Traces of powers of H for eight Pauli strings on three qubits

Each site has a spin ½ with Pauli matrices X, Y, Z, and a string is a product of these. From symmetries and four moments of the spectrum, bound the lowest eigenvalue E₀ of
  (a) H = −2X₁ − Z₃ + 2X₁X₂ + X₁Z₂ − 2Z₁Z₂ − 2Y₁Z₂ + 2Z₁Z₃ − X₂X₃
  (b) H = −3X₁ + 3Z₃ − X₁X₂ + X₁Z₂ − 3Z₁Z₂ + Y₁Z₂ − 2Z₁Z₃ − X₂X₃
  (c) H = −X₁ − Z₃ + X₁X₂ + X₁Z₂ + Z₁Z₂ + Y₁Z₂ + Z₁Z₃ + X₂X₃

Bounds are rounded outwards (lower ones down, upper ones up). Percentages come from the rounded numbers as printed.

(a) Let τ be the trace divided by 8, which picks out the constant term. Then τ(H) = 0 and τ(H²) = 4 + 1 + 4 + 1 + 4 + 4 + 4 + 1 = 23. The commuting pairs give
  2(−2X₁)(−Z₃) = 4X₁Z₃
  2(−2X₁)(2X₁X₂) = −8X₂
  2(−2X₁)(X₁Z₂) = −4Z₂
  2(−2X₁)(−X₂X₃) = 4X₁X₂X₃
  2(−Z₃)(2X₁X₂) = −4X₁X₂Z₃
  2(−Z₃)(X₁Z₂) = −2X₁Z₂Z₃
  2(−Z₃)(−2Z₁Z₂) = 4Z₁Z₂Z₃
  2(−Z₃)(−2Y₁Z₂) = 4Y₁Z₂Z₃
  2(−Z₃)(2Z₁Z₃) = −4Z₁
  2(2X₁X₂)(−2Z₁Z₂) = 8Y₁Y₂
  2(2X₁X₂)(−2Y₁Z₂) = −8Z₁Y₂
  2(2X₁X₂)(−X₂X₃) = −4X₁X₃
  2(−2Z₁Z₂)(2Z₁Z₃) = −8Z₂Z₃
so H² = 23 + 4X₁Z₃ − 8X₂ − 4Z₂ + 4X₁X₂X₃ − 4X₁X₂Z₃ − 2X₁Z₂Z₃ + 4Z₁Z₂Z₃ + 4Y₁Z₂Z₃ − 4Z₁ + 8Y₁Y₂ − 8Z₁Y₂ − 4X₁X₃ − 8Z₂Z₃. Pairing equal strings, τ(H³) = 0 and τ(H⁴) = 23² + 4² + 8² + 4² + 4² + 4² + 2² + 4² + 4² + 4² + 8² + 8² + 4² + 8² = 917.

By Samuelson's inequality, a value taken by a fraction w of a list is within √(variance·(1/w − 1)) of its mean. With w = 1/8, E₀ ≥ −√(23·7) = −√161 ≥ −12.6886.

The same inequality holds for the spectrum of (H − 3/2)². For (H − a)², the mean is τ(H²) + a² and the variance is τ(H⁴) − τ(H²)² − 4aτ(H³) + 4a²τ(H²). Here the mean is 23 + 9/4 = 101/4 and the variance is 917 − 529 + 207 = 595. So (E₀ − 3/2)² ≤ 101/4 + √(595·7) = 101/4 + 7√85, and E₀ ≥ −7.9756.

The best mixed state proportional to (H − b)² has as its energy the lower root of τ(H²)x² − τ(H³)x − τ(H²)². From 23x² − 529 = 0, E₀ ≤ −√23 ≤ −4.7958. To do better, take the state (unnormalized, with Z = 1 on ↑):
  3|↑↑↑⟩ − |↑↑↓⟩ + (−2 − 2i)|↑↓↑⟩ + |↑↓↓⟩ + (1 + i)|↓↑↑⟩ − |↓↑↓⟩ − 7|↓↓↑⟩ + |↓↓↓⟩ on sites 1, 2 and 3, with ⟨X₁⟩ = 19/36, ⟨Z₃⟩ = 8/9, ⟨X₁X₂⟩ = −3/4, ⟨X₁Z₂⟩ = −11/36, ⟨Y₁Z₂⟩ = 17/36, ⟨Z₁Z₂⟩ = 2/3, ⟨Z₁Z₃⟩ = −17/36, ⟨X₂X₃⟩ = 13/36
This gives ⟨H⟩ = −2·(19/36) − 8/9 + 2·(−3/4) − 11/36 − 2·(2/3) − 2·(17/36) + 2·(−17/36) − 13/36 = −22/3 ≤ −7.3333.

Hence −7.9756 ≤ E₀ ≤ −7.3333, a gap of 8.8% of the trial energy's depth below the spectrum's mean (at 0). Numerically (uncertified) E₀ ≈ −7.4378, so the lower bound has 84% of the slack.

(b) Here τ(H²) = 9 + 9 + 1 + 1 + 9 + 1 + 4 + 1 = 35. The commuting pairs give
  2(−3X₁)(3Z₃) = −18X₁Z₃
  2(−3X₁)(−X₁X₂) = 6X₂
  2(−3X₁)(X₁Z₂) = −6Z₂
  2(−3X₁)(−X₂X₃) = 6X₁X₂X₃
  2(3Z₃)(−X₁X₂) = −6X₁X₂Z₃
  2(3Z₃)(X₁Z₂) = 6X₁Z₂Z₃
  2(3Z₃)(−3Z₁Z₂) = −18Z₁Z₂Z₃
  2(3Z₃)(Y₁Z₂) = 6Y₁Z₂Z₃
  2(3Z₃)(−2Z₁Z₃) = −12Z₁
  2(−X₁X₂)(−3Z₁Z₂) = −6Y₁Y₂
  2(−X₁X₂)(Y₁Z₂) = −2Z₁Y₂
  2(−X₁X₂)(−X₂X₃) = 2X₁X₃
  2(−3Z₁Z₂)(−2Z₁Z₃) = 12Z₂Z₃
so H² = 35 − 18X₁Z₃ + 6X₂ − 6Z₂ + 6X₁X₂X₃ − 6X₁X₂Z₃ + 6X₁Z₂Z₃ − 18Z₁Z₂Z₃ + 6Y₁Z₂Z₃ − 12Z₁ − 6Y₁Y₂ − 2Z₁Y₂ + 2X₁X₃ + 12Z₂Z₃. Pairing equal strings, τ(H³) = 0 and τ(H⁴) = 35² + 18² + 6² + 6² + 6² + 6² + 6² + 18² + 6² + 12² + 6² + 2² + 2² + 12² = 2421.

With w = 1/8, E₀ ≥ −√(35·7) = −7√5 ≥ −15.6525.

The same inequality holds for the spectrum of (H − 5/2)². Here the mean is 35 + 25/4 = 165/4 and the variance is 2421 − 1225 + 875 = 2071. So (E₀ − 5/2)² ≤ 165/4 + √(2071·7) = 165/4 + √14497, and E₀ ≥ −10.2144.

From 35x² − 1225 = 0, E₀ ≤ −√35 ≤ −5.9160. To do better, take the state:
  |↑↑↓⟩ + 2|↑↓↓⟩ + |↓↑↓⟩ + 6|↓↓↓⟩ on sites 1, 2 and 3, with ⟨X₁⟩ = 13/21, ⟨Z₃⟩ = −1, ⟨X₁X₂⟩ = 8/21, ⟨X₁Z₂⟩ = −11/21, ⟨Y₁Z₂⟩ = ⟨X₂X₃⟩ = 0, ⟨Z₁Z₂⟩ = ⟨Z₁Z₃⟩ = 16/21
This gives ⟨H⟩ = −3·(13/21) + 3·(−1) − 8/21 − 11/21 − 3·(16/21) − 2·(16/21) = −67/7 ≤ −9.5714.

Hence −10.2144 ≤ E₀ ≤ −9.5714, a gap of 6.7% of the trial energy's depth below the spectrum's mean (at 0). Numerically E₀ ≈ −9.7895, so the lower bound has 66% of the slack.

(c) Here τ(H²) = 1 + 1 + 1 + 1 + 1 + 1 + 1 + 1 = 8. The commuting pairs give
  2(−X₁)(−Z₃) = 2X₁Z₃
  2(−X₁)(X₁X₂) = −2X₂
  2(−X₁)(X₁Z₂) = −2Z₂
  2(−X₁)(X₂X₃) = −2X₁X₂X₃
  2(−Z₃)(X₁X₂) = −2X₁X₂Z₃
  2(−Z₃)(X₁Z₂) = −2X₁Z₂Z₃
  2(−Z₃)(Z₁Z₂) = −2Z₁Z₂Z₃
  2(−Z₃)(Y₁Z₂) = −2Y₁Z₂Z₃
  2(−Z₃)(Z₁Z₃) = −2Z₁
  2(X₁X₂)(Z₁Z₂) = −2Y₁Y₂
  2(X₁X₂)(Y₁Z₂) = 2Z₁Y₂
  2(X₁X₂)(X₂X₃) = 2X₁X₃
  2(Z₁Z₂)(Z₁Z₃) = 2Z₂Z₃
so H² = 8 + 2X₁Z₃ − 2X₂ − 2Z₂ − 2X₁X₂X₃ − 2X₁X₂Z₃ − 2X₁Z₂Z₃ − 2Z₁Z₂Z₃ − 2Y₁Z₂Z₃ − 2Z₁ − 2Y₁Y₂ + 2Z₁Y₂ + 2X₁X₃ + 2Z₂Z₃. Pairing equal strings, τ(H³) = 0 and τ(H⁴) = 8² + 2² + 2² + 2² + 2² + 2² + 2² + 2² + 2² + 2² + 2² + 2² + 2² + 2² = 116.

With w = 1/8, E₀ ≥ −√(8·7) = −2√14 ≥ −7.4834.

The same inequality holds for the spectrum of (H − 1)². Here the mean is 8 + 1 = 9 and the variance is 116 − 64 + 32 = 84. So (E₀ − 1)² ≤ 9 + √(84·7) = 9 + 14√3, and E₀ ≥ −4.7662.

From 8x² − 64 = 0, E₀ ≤ −2√2 ≤ −2.8284. To do better, take the state:
  (1 + i)|↑↑↑⟩ + |↑↑↓⟩ − 4|↑↓↑⟩ − |↑↓↓⟩ + 5|↓↑↑⟩ + |↓↑↓⟩ + (−3 − 2i)|↓↓↑⟩ − |↓↓↓⟩ on sites 1, 2 and 3, with ⟨X₁⟩ = 19/30, ⟨Z₃⟩ = 13/15, ⟨X₁X₂⟩ = −9/10, ⟨X₁Z₂⟩ = −7/30, ⟨Y₁Z₂⟩ = ⟨Z₁Z₂⟩ = ⟨X₂X₃⟩ = −13/30, ⟨Z₁Z₃⟩ = −1/3
This gives ⟨H⟩ = −19/30 − 13/15 − 9/10 − 7/30 − 13/30 − 13/30 − 1/3 − 13/30 = −64/15 ≤ −4.2666.

Hence −4.7662 ≤ E₀ ≤ −4.2666, a gap of 12% of the trial energy's depth below the spectrum's mean (at 0). Numerically E₀ ≈ −4.3137, so the lower bound has 91% of the slack.